²⁶Mg in Elliott's model with spin–orbit coupling and pairing: Casimir bounds

²⁶Mg is modelled as four protons and six neutrons in the sd shell, a finite basis of six oscillator orbitals, outside ¹⁶O. In MeV,
H = −0.05 Q·Q − Σl·s − 0.2 P,
where Q = Σ √(16π/5) r²Y₂ is Elliott's quadrupole operator within the shell (oscillator length 1), Σl·s is the spin–orbit coupling, and P is isovector pairing, which has the eigenvalue 6 on one fully coherent L = S = 0 pair. Bound the ground-state energy E.

Bounds are rounded outwards (lower ones down, upper ones up). Gaps come from the printed numbers.

E is at least the sum of the terms' separate minima, which group theory bounds. Q·Q = 4C − 3L(L + 1) ≤ 4C, with the SU(3) Casimir C = λ² + μ² + λμ + 3λ + 3μ. The orbital symmetry is a Young diagram of 10 boxes, with at most four columns (for the four spin–isospin states), the first two holding at least 6. Its greatest C comes from giving its rows to orbitals (n_z, n_x, n_y) in an extreme order, with λ = Σ(n_z − n_x) and μ = Σ(n_x − n_y). For [4 4 2],
4·(2,0,0) + 4·(1,1,0) + 2·(1,0,1) = (14, 4, 2), so (λ, μ) = (10, 2) and C = 160.
Another order gives 4·(2,0,0) + 4·(1,1,0) + 2·(0,2,0) = (12, 8, 0), so (λ, μ) = (4, 8) and C = 148.
The best eight of the 16 diagrams are:
diagram | quanta | (λ, μ) | C | −0.2 C
[4 4 2] | (14, 4, 2) | (10, 2) | 160 | −32
[4 3 3] | 4·(2,0,0) + 3·(1,1,0) + 3·(1,0,1) = (14, 3, 3) | (11, 0) | 154 | −30.8
[4 4 1 1] | 4·(2,0,0) + 4·(1,1,0) + (1,0,1) + (0,2,0) = (13, 6, 1) | (7, 5) | 145 | −29
[4 3 2 1] | 4·(2,0,0) + 3·(1,1,0) + 2·(1,0,1) + (0,2,0) = (13, 5, 2) | (8, 3) | 130 | −26
[4 3 1 1 1] | 4·(2,0,0) + 3·(1,1,0) + (1,0,1) + (0,2,0) + (0,1,1) = (12, 6, 2) | (6, 4) | 106 | −21.2
[4 2 2 2] | 4·(2,0,0) + 2·(1,1,0) + 2·(1,0,1) + 2·(0,2,0) = (12, 6, 2) | (6, 4) | 106 | −21.2
[3 3 3 1] | 3·(2,0,0) + 3·(1,1,0) + 3·(0,2,0) + (1,0,1) = (10, 9, 1) | (1, 8) | 100 | −20
[4 2 2 1 1] | 4·(2,0,0) + 2·(1,1,0) + 2·(1,0,1) + (0,2,0) + (0,1,1) = (12, 5, 3) | (7, 2) | 94 | −18.8

Next, l·s is 1 in d5/2, 0 in s1/2 and −3/2 in d3/2. Filling in that order with protons and with neutrons, Σl·s ≤ [4·1] + [6·1] = 10. The SO(5) quasi-spin Casimir gives P = (10 − v)(20 − v)/8 + [t(t + 1) − T(T + 1)]/2, when v nucleons of isospin t are unpaired. For T ≥ 1, its greatest values are 24 at (v, t, T) = (0, 0, 1), 19 at (0, 0, 3), 18 at (2, 1, 1), 16 at (2, 1, 2) and 15 at (2, 0, 2). Together, E ≥ −32 − 1·10 − 0.2·24 = −46.8 MeV.

The density-matrix conditions DQG (⟨O†O⟩ ≥ 0 for O quadratic in the nucleon operators) and T1, T2 (⟨O†O + OO†⟩ ≥ 0 for cubic O), averaged over isospin with ⟨T²⟩ ≥ 2, treat the terms together. The caps Q·Q ≤ 640, Σl·s ≤ 10 and P ≤ 24 can be added to them. Gaps to the best upper bound are shares of the quadrupole energy's cap, 32 MeV, and the relaxations' means are uncertified.
method | bound | gap | ⟨Q·Q⟩ | ⟨Σl·s⟩ | ⟨P⟩ | time
separate minima | ≥ −46.80 | 35% | – | – | – | –
DQG | ≥ −50.13 | 46% | 889.63 | 1.48 | 20.83 | 70 ms
DQG, caps | ≥ −41.90 | 20% | 640.00 | 5.92 | 19.87 | 80 ms
DQG, T1, T2 | ≥ −37.83 | 7.1% | 640.02 | 2.97 | 14.30 | 0.7 s
DQG, T1, T2, caps | ≥ −37.83 | 7.1% | 640.00 | 2.97 | 14.31 | 0.7 s
Hartree–Fock | ≤ −31.53 | – | 544.93 | 2.89 | 7.00 | 0.1 s
diagonalization | ≤ −35.57 | – | 613.22 | 2.57 | 11.75 | 4 s

The DQG optimum exceeds Q·Q's cap by 249.63. Adding one cap alone raises its bound to −41.90 for Q·Q, and the others change nothing to these digits. With T1 and T2, the optimum exceeds Q·Q's cap by 0.02. In the best trial state, the terms fall short of their caps by 0.05·(640 − 613.22) ≈ 1.34 MeV (Q·Q), 1·(10 − 2.57) ≈ 7.43 MeV (Σl·s) and 0.2·(24 − 11.75) ≈ 2.45 MeV (P). In all, −37.83 ≤ E ≤ −35.57 MeV, with the lower bound from the row for DQG, T1 and T2, whose own certificate isn't printed. Since no other term can pass its cap, the ground state has ⟨Q·Q⟩ ≥ (35.57 − 1·10 − 0.2·24)/0.05 ≥ 415.